Ground state of 6 logarithmic charges on the interval (−2, 3) beside 3 fixed charges

6 classical unit charges move on the interval (−2, 3), with the pair energy −ln|x − x′|. Each also has the energy U(x) = −ln|x + 2| − (3/2) ln|x| − 2 ln|x − 3|, from a charge 1 fixed at −2, a charge 3/2 fixed at 0 and a charge 2 fixed at 3. Find the lowest energy E₀, and how many charges lie on each side of 0.

Bounds, including the cost of any other n, are rounded outwards (lower ones down, upper ones up). Gaps come from the printed bounds.

With the order fixed, and the number n of charges left of 0, every term is convex, so the energy lies above its tangent plane and a stationary point is that sector's minimum. Following Stieltjes, let y = Π(x − x_i). The force on x_i from the other mobile charges is y″/(2y′), and must equal U′ = −1/(x + 2) − (3/2)/x − 2/(x − 3). So (x³ − x² − 6x)y″ + (9x² − x − 18)y′ vanishes at all 6 zeros of y, and is a multiple of y. The leading power fixes the factor as 84x + λ, with λ still free.

Moving 84xy to the left leaves a tridiagonal eigenvalue problem for λ:
1 ↦ −84x
x ↦ −75x² − x − 18
x² ↦ −64x³ − 4x² − 48x
x³ ↦ −51x⁴ − 9x³ − 90x²
x⁴ ↦ −36x⁵ − 16x⁴ − 144x³
x⁵ ↦ −19x⁶ − 25x⁵ − 210x⁴
x⁶ ↦ −36x⁶ − 288x⁵
The leading minors of λ minus this matrix, by the three-term recursion, are
λ
λ² + λ − 1512
λ³ + 5λ² − 5108λ − 6048
λ⁴ + 14λ³ − 10823λ² − 57780λ + 8654688
λ⁵ + 30λ⁴ − 17943λ³ − 267668λ² + 45243360λ + 182891520
λ⁶ + 55λ⁵ − 24753λ⁴ − 822083λ³ + 120373540λ² + 1750792320λ − 60857153280
λ⁷ + 91λ⁶ − 28245λ⁵ − 1877351λ⁴ + 188962648λ³ + 7548919056λ² − 245400295680λ − 3191639915520

The last has 7 real roots. Each gives a y with a different n, as isolating its zeros in interval arithmetic shows, so every sector is covered. Σx and E use the unrounded zeros.
λ | Σx | zeros | n | E, at least
−162.503 | −6.658 | −1.898, −1.669, −1.341, −0.955, −0.565, −0.23 | 6 | −7.2788
−104.639 | −3.613 | −1.878, −1.605, −1.216, −0.767, −0.335, 2.188 | 5 | −15.8559
−54.481 | −0.973 | −1.853, −1.523, −1.055, −0.518, 1.592, 2.384 | 4 | −20.8409
−10.561 | 1.339 | −1.82, −1.415, −0.824, 1.065, 1.848, 2.486 | 3 | −22.770902
31.792 | 3.568 | −1.771, −1.235, 0.662, 1.351, 2.007, 2.554 | 2 | −21.9080
78.227 | 6.012 | −1.666, 0.414, 0.961, 1.561, 2.132, 2.61 | 1 | −18.0957
131.166 | 8.798 | 0.277, 0.692, 1.198, 1.734, 2.238, 2.658 | 0 | −10.7951
Each sector attains its E, so −22.770902 ≤ E₀ ≤ −22.770901, with n = 3. Any other n costs at least 0.86 more. For n = 3, y ≈ x⁶ − 1.339x⁵ − 7.463x⁴ + 6.309x³ + 16.95x² − 6.088x − 10.38.

Cluster bounds, for comparison. Averaging over all subsets of m charges, E is 30/(m(m − 1)) times the mean energy of a subset in the weaker field tU, with t = (m − 1)/5. The same equation gives a subset's minimum. The last column is the gap per pair, relative to the unit coupling.
m | t | best positions | minimum | factor | lower bound | gap
2 | 1/5 | −1.628, 2.123 | −2.33997 | 15 | −35.100 | 82%
3 | 2/5 | −1.655, 0.993, 2.388 | −5.52325 | 5 | −27.617 | 32%
4 | 3/5 | −1.772, −1.01, 1.304, 2.39 | −10.26422 | 5/2 | −25.661 | 19%
5 | 4/5 | −1.772, −1.148, 0.88, 1.761, 2.493 | −15.82896 | 3/2 | −23.744 | 6.5%